From D towards DQG, one inequality at a time: malononitrile (C₃H₂N₂) with C2–H1 at 1.6 Å, (6e, 6o)

The model geometry is C2v, with these bond lengths in Å: C1–N1, C3–N2 1.14; C1–C2, C2–C3 1.45; C2–H1, C2–H2 1.10. Angles: N1–C1–C2 180°, C2–C3–N2 180°, C3–C2–C1 110°, H1–C2–C1 109°. From there C2–H1 is set to 1.6 Å, the pieces moving rigidly. H is the Coulomb Hamiltonian of 6 electrons in the 6 natural orbitals of a ¹A′ CASSCF/6-31G solution, with 14 inner orbitals (8 a′, 6 a″) kept full. This finite model is defined by its integrals in double precision, and its lower bounds say nothing about the continuum.

Orbitals (Cs labels; main atomic weights):
1 (a′): σ(C–C); C1/C3 2p 33%, C2 2p 26%, C2 2s 20%
2 (a″): σ(C–C); C2 2p 47%, C1/C3 2p 29%
3 (a′): σ(C2–H1); C2 2p 45%, H1 1s 44%
4 (a′): σ*(C2–H1); H1 1s 54%, C2 2p 34%
5 (a′): σ*(C–C); C1/C3 2s 31%, C2 2s 26%, C2 2p 24%
6 (a″): σ*(C–C); C2 2p 47%, C1/C3 2s 32%

The determinant Φ with occupations |222000⟩ lies at −223.4530 hartree. E is H's lowest singlet eigenvalue, in millihartree (mEh) from there, and −E will be called the correlation energy. Starting from the D lower bound, how much does each short violated inequality of type Q or G buy?

Energy bounds are rounded outwards (lower ones down, upper ones up). The gaps and percentages that follow come from the printed numbers.

⟨H⟩ is linear in the one- and two-electron density matrices (the moments), so its minimum under conditions that every state obeys is a lower bound, here certified in interval arithmetic. The minimizing moments are called the optimum. With annihilators a, occupations n = a†a and their total N, ⟨B†B⟩ ≥ 0 for any linear combination B of monomials aa (D), a†a† (Q) or a†a (G). The moments are spin-invariant, and obey the sum rules ⟨X(N − 6)⟩ = ⟨XS_z⟩ = 0 for X = 1 or a†a.

Full CI (95 ¹A′ functions) gives a state Ψ with the leading weights |222000⟩ 0.947, |220200⟩ 0.036, |112011⟩ 0.0049, |202002⟩ 0.0032, |022020⟩ 0.0027, |211101⟩ 0.0018 and occupations 1.986, 1.984, 1.923, 0.077, 0.015, 0.015. Ψ proves E ≤ −68.21 and is numerically exact, so a lower bound's gap to that is its own slack. D gives E ≥ −1705.3, a gap of 2400% of the correlation energy, and DQG gives E ≥ −72.34 (6.1%, in 0.04 s). Each step below finds a few monomials that expose a violation in the last optimum, imposes the condition on all their combinations (a small block of its matrix), and minimizes again. Progress is given as a share of the way from D to DQG. Moments are uncertified, and those of the D optimum include the occupations 2.830, 2.954, 0.100, 0.015, 0.065, 0.036.

Step 1. The optimum violates G on orbitals 1, 2 [σ(C–C)]. Take B₁ = a†₁↑a₂↓ and B₂ = a†₂↑a₁↓.
rounded mean of | Ψ | D
B₁†B₁ = (1−n₁↑)n₂↓ = n₂↓ − n₁↑n₂↓ | 0.004 | 0.068
B₂†B₂ = n₁↓(1−n₂↑) = n₁↓ − n₁↓n₂↑ | 0.006 | 0.006
B₁†B₂ = a†₂↓a₁↑a†₂↑a₁↓ = −a†₂↑a†₂↓a₁↓a₁↑ | −0.003 | 2.815
In the last column the cross term's size exceeds the Cauchy–Schwarz limit √(0.068×0.006) = 0.020. For B = B₁ − B₂, ⟨B†B⟩ = 0.068 + 0.006 − 2×2.815 = −5.556, against 0.016 in Ψ. Then E ≥ −1104.7, up by 600.6, and 37% of the way.

Step 2. The optimum violates G on orbitals 1 [σ(C–C)] and 3 [σ(C2–H1)]. For B = a†₁↑a₃↓, B†B = (1−n₁↑)n₃↓ = n₃↓ − n₁↑n₃↓ has the mean 0.006 in Ψ, but −1.483 in that optimum. Then E ≥ −1016.1, up by 88.6, and 42% of the way.

Step 3. The optimum violates G on orbital 1 [σ(C–C)]. For B = a†₁↑a₁↓, B†B = (1−n₁↑)n₁↓ = n₁↓ − n₁↑n₁↓ has the mean 0.004 in Ψ, but −1.018 in that optimum. Then E ≥ −888.7, up by 127.4, and 50% of the way.

Step 4. The optimum violates Q on orbital 3 [σ(C2–H1)]. For B = a†₃↑a†₃↓, B†B = (1−n₃↑)(1−n₃↓) = 1 − n₃↑ − n₃↓ + n₃↑n₃↓ has the mean 0.037 in Ψ, but −1.012 in that optimum. Then E ≥ −823.5, up by 65.2, and 54% of the way.

Step 5. The optimum violates G on orbital 2 [σ(C–C)]. For B = a†₂↑a₂↓, B†B = (1−n₂↑)n₂↓ = n₂↓ − n₂↑n₂↓ has the mean 0.004 in Ψ, but −0.516 in that optimum. Then E ≥ −764.6, up by 58.9, and 58% of the way.

Step 6. The optimum violates G on orbitals 1 [σ(C–C)] and 4 [σ*(C2–H1)]. For B = a†₁↑a₄↓, B†B = (1−n₁↑)n₄↓ = n₄↓ − n₁↑n₄↓ has the mean 0.001 in Ψ, but −0.625 in that optimum. Then E ≥ −694.3, up by 70.3, and 62% of the way.

Step 7. The optimum violates G on orbitals 1, 2 [σ(C–C)] and 3 [σ(C2–H1)]. Take B₁ = a†₃↑a₂↓ and B₂ = a†₁↑a₂↓.
rounded mean of | Ψ | after step 6
B₁†B₁ = n₂↓(1−n₃↑) = n₂↓ − n₂↓n₃↑ | 0.038 | 0.145
B₂†B₂ = (1−n₁↑)n₂↓ = n₂↓ − n₁↑n₂↓ | 0.004 | 0.067
B₁†B₂ = −n₂↓a†₁↑a₃↑ | 0.000 | −0.862
In the last column the cross term's size exceeds the Cauchy–Schwarz limit √(0.145×0.067) = 0.099. For B = B₁ + B₂, ⟨B†B⟩ = 0.145 + 0.067 − 2×0.862 = −1.512, against 0.042 in Ψ. Then E ≥ −639.3, up by 55.0, and 65% of the way.

Step 8. The optimum violates Q on orbitals 1, 2 [σ(C–C)]. Take B₁ = a†₁↑a†₂↓ and B₂ = a†₁↓a†₂↑.
rounded mean of | Ψ | after step 7
B₁†B₁ = (1−n₁↑)(1−n₂↓) = 1 − n₁↑ − n₂↓ + n₁↑n₂↓ | 0.003 | −0.146
B₂†B₂ = (1−n₁↓)(1−n₂↑) = 1 − n₁↓ − n₂↑ + n₁↓n₂↑ | 0.003 | −0.146
B₁†B₂ = a₂↓a₁↑a†₁↓a†₂↑ = a†₁↓a†₂↑a₂↓a₁↑ | −0.002 | 0.518
The last column's −0.146 for B₁ is already impossible, and the cross term makes it worse. For B = B₁ − B₂, ⟨B†B⟩ = −0.146 − 0.146 − 2×0.518 = −1.328, against 0.010 in Ψ. Then E ≥ −512.6, up by 126.7, and 73% of the way.

Step 9. The optimum violates Q on orbitals 1 [σ(C–C)] and 3 [σ(C2–H1)]. Take B₁ = a†₃↑a†₃↓ and B₂ = a†₁↑a†₁↓.
rounded mean of | Ψ | after step 8
B₁†B₁ = (1−n₃↑)(1−n₃↓) = 1 − n₃↑ − n₃↓ + n₃↑n₃↓ | 0.037 | 0.000
B₂†B₂ = (1−n₁↑)(1−n₁↓) = 1 − n₁↑ − n₁↓ + n₁↑n₁↓ | 0.003 | −0.020
B₁†B₂ = a₃↓a₃↑a†₁↑a†₁↓ = a†₁↑a†₁↓a₃↓a₃↑ | 0.002 | −0.733
The last column's −0.020 for B₂ is already impossible, and the cross term makes it worse. For B = B₁ + B₂, ⟨B†B⟩ = 0.000 − 0.020 − 2×0.733 = −1.486, against 0.044 in Ψ. Then E ≥ −492.3, up by 20.3, and 74% of the way.

Step 10. The optimum violates Q on orbitals 2 [σ(C–C)] and 3 [σ(C2–H1)]. Take B₁ = a†₃↑a†₃↓ and B₂ = a†₂↑a†₂↓.
rounded mean of | Ψ | after step 9
B₁†B₁ = (1−n₃↑)(1−n₃↓) = 1 − n₃↑ − n₃↓ + n₃↑n₃↓ | 0.037 | 0.000
B₂†B₂ = (1−n₂↑)(1−n₂↓) = 1 − n₂↑ − n₂↓ + n₂↑n₂↓ | 0.004 | −0.100
B₁†B₂ = a₃↓a₃↑a†₂↑a†₂↓ = a†₂↑a†₂↓a₃↓a₃↑ | 0.001 | −0.755
The last column's −0.100 for B₂ is already impossible, and the cross term makes it worse. For B = B₁ + B₂, ⟨B†B⟩ = 0.000 − 0.100 − 2×0.755 = −1.610, against 0.043 in Ψ. Then E ≥ −473.1, up by 19.2, and 75% of the way.

Some later steps, taken in the same way:
step | type | the block's lowest eigenvalue | E ≥ | of the way | gap over −E
15 | G | −0.23 | −383.8 | 81% | 463%
20 | Q | −0.17 | −306.9 | 86% | 350%
30 | Q | −0.060 | −271.7 | 88% | 298%
40 | G | −0.026 | −231.1 | 90% | 239%

At step 10, withdrawing the block of step 1, 2, 3, 4, 5, 6, 7, 8, 9 or 10 would cost 232.5, 5.2, under 0.1, under 0.1, under 0.1, under 0.1, 98.8, 137.6, 31.8 or 19.2 mEh. After step 40, the whole matrices still have an eigenvalue of −0.14 in Q and −0.58 in G.